Two-sided Dirac bounds for a muon bound to a Gaussian U nucleus

In the continuum in three dimensions (ħ = c = 1, unit mass), the radial Dirac equations are G′ + κG/r = (1 + E − V)F and F′ − κF/r = (1 − E + V)G, with V = −0.672 erf(0.4r)/r. This models a fixed nucleus with Z = 92, with rounded parameters and no other forces, and mc² is taken as 105.7 MeV. Bound the lowest level above −1 for κ = −1 (1s1/2), κ = −2 (2p3/2) and κ = 1 (2p1/2). Errors are relative to the binding energy 1 − E.

Bounds are rounded outwards (lower ones down, upper ones up). Errors come from the printed numbers.

Eliminating F shows that Q = ∫[(G′ + κG/r)²/(1 + E − V) + (1 − E + V)G²] dr vanishes on an eigenfunction. Its denominator is positive for E > −1, as V ≤ 0. Completing the square with any guess y(r) for −F/G gives Q ≥ ∫(1 + y²)(L − E)G² dr, where L = V + (1 − y² + y′ − 2κy/r)/(1 + y²). So E ≥ inf L. Since Q falls as E rises, any G with Q < 0 at a trial energy under 1 puts a level below it (Talman's minimax). Averages are taken in G². From a simple start, and with coefficients from convex optimization, each step adds the term that does best and can be rounded and proved in interval arithmetic, with near ties going to the shorter formula. A few of the others, picked by rank, are compared with it, using unrounded and uncertified optima. The tables give L at a few radii, the lower bound's error, and the time to round and prove it. Errors are measured from the middle of a validated node count's interval.

Take κ = −1 (1s1/2). As V ≥ −0.672/r, E ≥ √(1 − 0.672²) ≥ 0.740 (119%).
1. With y = 0.2, L = V + (0.96 + 0.4/r)/1.04 ≥ 0.847, tightest at r ≈ 2.9.
2. Adding r/(1 + r²) removes 83% of the error. That gain would be 99.9% as large with r e^(−r) and 36% with e^(−r). With y = 0.257 − 0.33r/(1 + r²), y′ + 2y/r = 0.514/r − 0.33(3 + r²)/(1 + r²)² and L ≥ 0.8757, tightest at r ≈ 3.2 and ∞.
3. Adding r e^(−0.1r) removes 40% of the error. That gain would be 92% as large with e^(−0.5r) and 20% with r/√(1 + r²). With y = 0.17 − 0.217r/(1 + r²) + 0.022r e^(−0.1r), y′ + 2y/r = 0.34/r − 0.217(3 + r²)/(1 + r²)² + 0.0022(30 − r)e^(−0.1r) and L ≥ 0.878, tightest at r ≈ 2.8 and 10.
4. Adding r/(25 + r²) removes 81% of the error. That gain would be 85% as large with r e^(−0.2r) and 30% with r/(0.5 + r). With y = 0.005 − 0.015r/(1 + r²) + 0.0405r e^(−0.1r) + 0.682r/(25 + r²), y′ + 2y/r = 0.01/r − 0.015(3 + r²)/(1 + r²)² + 0.00405(30 − r)e^(−0.1r) + 0.682(75 + r²)/(25 + r²)² and L ≥ 0.88082, tightest at r ≈ 0.62, 2.8 and 6.2.
A node count gives 0.8814939 < E < 0.8814940.
step | L(0.8) | L(2.1) | L(3.8) | L(6.2) | L(10) | error | time
1 | 1.111 | 0.861 | 0.853 | 0.877 | 0.894 | 29% | 10 ms
2 | 0.8826 | 0.8810 | 0.8766 | 0.8820 | 0.8827 | 4.9% | 0.2 s
3 | 0.8833 | 0.8796 | 0.8798 | 0.8817 | 0.8784 | 2.9% | 0.2 s
4 | 0.88138 | 0.88131 | 0.88115 | 0.88087 | 0.88728 | 0.57% | 0.3 s
G = r e^(−0.33r) has ⟨V⟩ ≈ −0.167939 and ⟨0.33²/(1.8852 − V)⟩ ≈ 0.053095, whose sum is below −0.1148, so E ≤ 0.8852 (3.1%). G = r e^(−0.451√(r² + 9)) has ⟨V⟩ ≈ −0.17610847 and ⟨(0.451r/√(9 + r²))²/(1.881518 − V)⟩ ≈ 0.05762635, whose sum is below −0.118482, so E ≤ 0.881518 (0.020%). The Schrödinger equation gives about 0.882359, rest mass included, which these bounds exclude even without the node count.

Take κ = −2 (2p3/2). As V ≥ −0.672/r, E ≥ √(1 − (0.672/2)²) ≥ 0.9418 (8.2%).
1. With y = 0.17, L = V + (0.9711 + 0.68/r)/1.0289 ≥ 0.942, tightest at r ≈ 5.7.
2. Adding e^(−0.5r) removes 84% of the error. That gain would be 79% as large with r e^(−r). With y = 0.162 − 0.16e^(−0.5r), y′ + 4y/r = 0.648/r + 0.08(r − 8)e^(−0.5r)/r and L ≥ 0.94556, tightest at r ≈ 4.1 and 9.3.
3. Adding r e^(−r) removes 55% of the error. That gain would be 39% as large with r/(0.2 + r). With y = 0.1596 − 0.14e^(−0.5r) − 0.069r e^(−r), y′ + 4y/r = 0.6384/r + 0.07(r − 8)e^(−0.5r)/r + 0.069(r − 5)e^(−r) and L ≥ 0.94592, tightest at r ≈ 3.4 and 8.2.
A node count gives 0.9462139 < E < 0.9462140.
step | L(2) | L(4.5) | L(7.4) | L(11) | L(20) | error | time
1 | 1.0249 | 0.9430 | 0.9423 | 0.9428 | 0.9433 | 7.8% | 20 ms
2 | 0.96283 | 0.94564 | 0.94573 | 0.94567 | 0.94683 | 1.2% | 0.2 s
3 | 0.94702 | 0.94618 | 0.94597 | 0.94627 | 0.94785 | 0.55% | 0.2 s
G = r² e^(−0.31r) has ⟨V⟩ ≈ −0.1004865 and ⟨0.31²/(1.94649 − V)⟩ ≈ 0.0469709, whose sum is below −0.05351, so E ≤ 0.94649 (0.51%). G = r^2.26 e^(−0.35r) has ⟨V⟩ ≈ −0.10100129 and ⟨(0.26/r − 0.35)²/(1.94623 − V)⟩ ≈ 0.04723117, whose sum is below −0.05377, so E ≤ 0.94623 (0.030%).

Take κ = 1 (2p1/2).
1. With y = −1.338/r + 0.15, y′ − 2y/r = 4.014/r² − 0.3/r and L ≥ 0.9381, tightest at r ≈ 5.1.
2. Adding e^(−0.5r) removes 85% of the error. That gain would be 95% as large with r/(0.04 + r²). With y = −1.3/r + 0.142 − 0.218e^(−0.5r), y′ − 2y/r = 3.9/r² − 0.284/r + 0.109(4 + r)e^(−0.5r)/r and L ≥ 0.94303, tightest at r ≈ 3.7 and 6.8.
3. Adding r e^(−0.2r) removes 71% of the error. That gain would be 85% as large with r/√(400 + r²). With y = −1.31/r + 0.161 − 0.224e^(−0.5r) − 0.00817r e^(−0.2r), y′ − 2y/r = 3.93/r² − 0.322/r + 0.112(4 + r)e^(−0.5r)/r + 0.001634(5 + r)e^(−0.2r) and L ≥ 0.94364, tightest at r ≈ 3.6 and 9.3.
A node count gives 0.9438886 < E < 0.9438887.
step | L(2) | L(4.2) | L(7) | L(11) | L(20) | error | time
1 | 0.9986 | 0.9393 | 0.9396 | 0.9432 | 0.9478 | 10% | 0.2 s
2 | 0.94482 | 0.94310 | 0.94304 | 0.94488 | 0.95020 | 1.5% | 0.2 s
3 | 0.94604 | 0.94381 | 0.94385 | 0.94371 | 0.94396 | 0.44% | 0.3 s
G = r² e^(−0.32r) has ⟨V⟩ ≈ −0.1034071 and ⟨(3/r − 0.32)²/(1.94418 − V)⟩ ≈ 0.0475796, whose sum is below −0.05582, so E ≤ 0.94418 (0.52%). G = r² e^(−0.35√(r² + 6.25)) has ⟨V⟩ ≈ −0.10487221 and ⟨(3/r − 0.35r/√(6.25 + r²))²/(1.943904 − V)⟩ ≈ 0.04877620, whose sum is below −0.056096, so E ≤ 0.943904 (0.027%).

Without the node counts, the best bounds above put E(−2) − E(−1) between 6.80 and 6.92 MeV, and E(1) − E(−2) between −0.274 and −0.213 MeV, which fixes the sign of this spin–orbit splitting.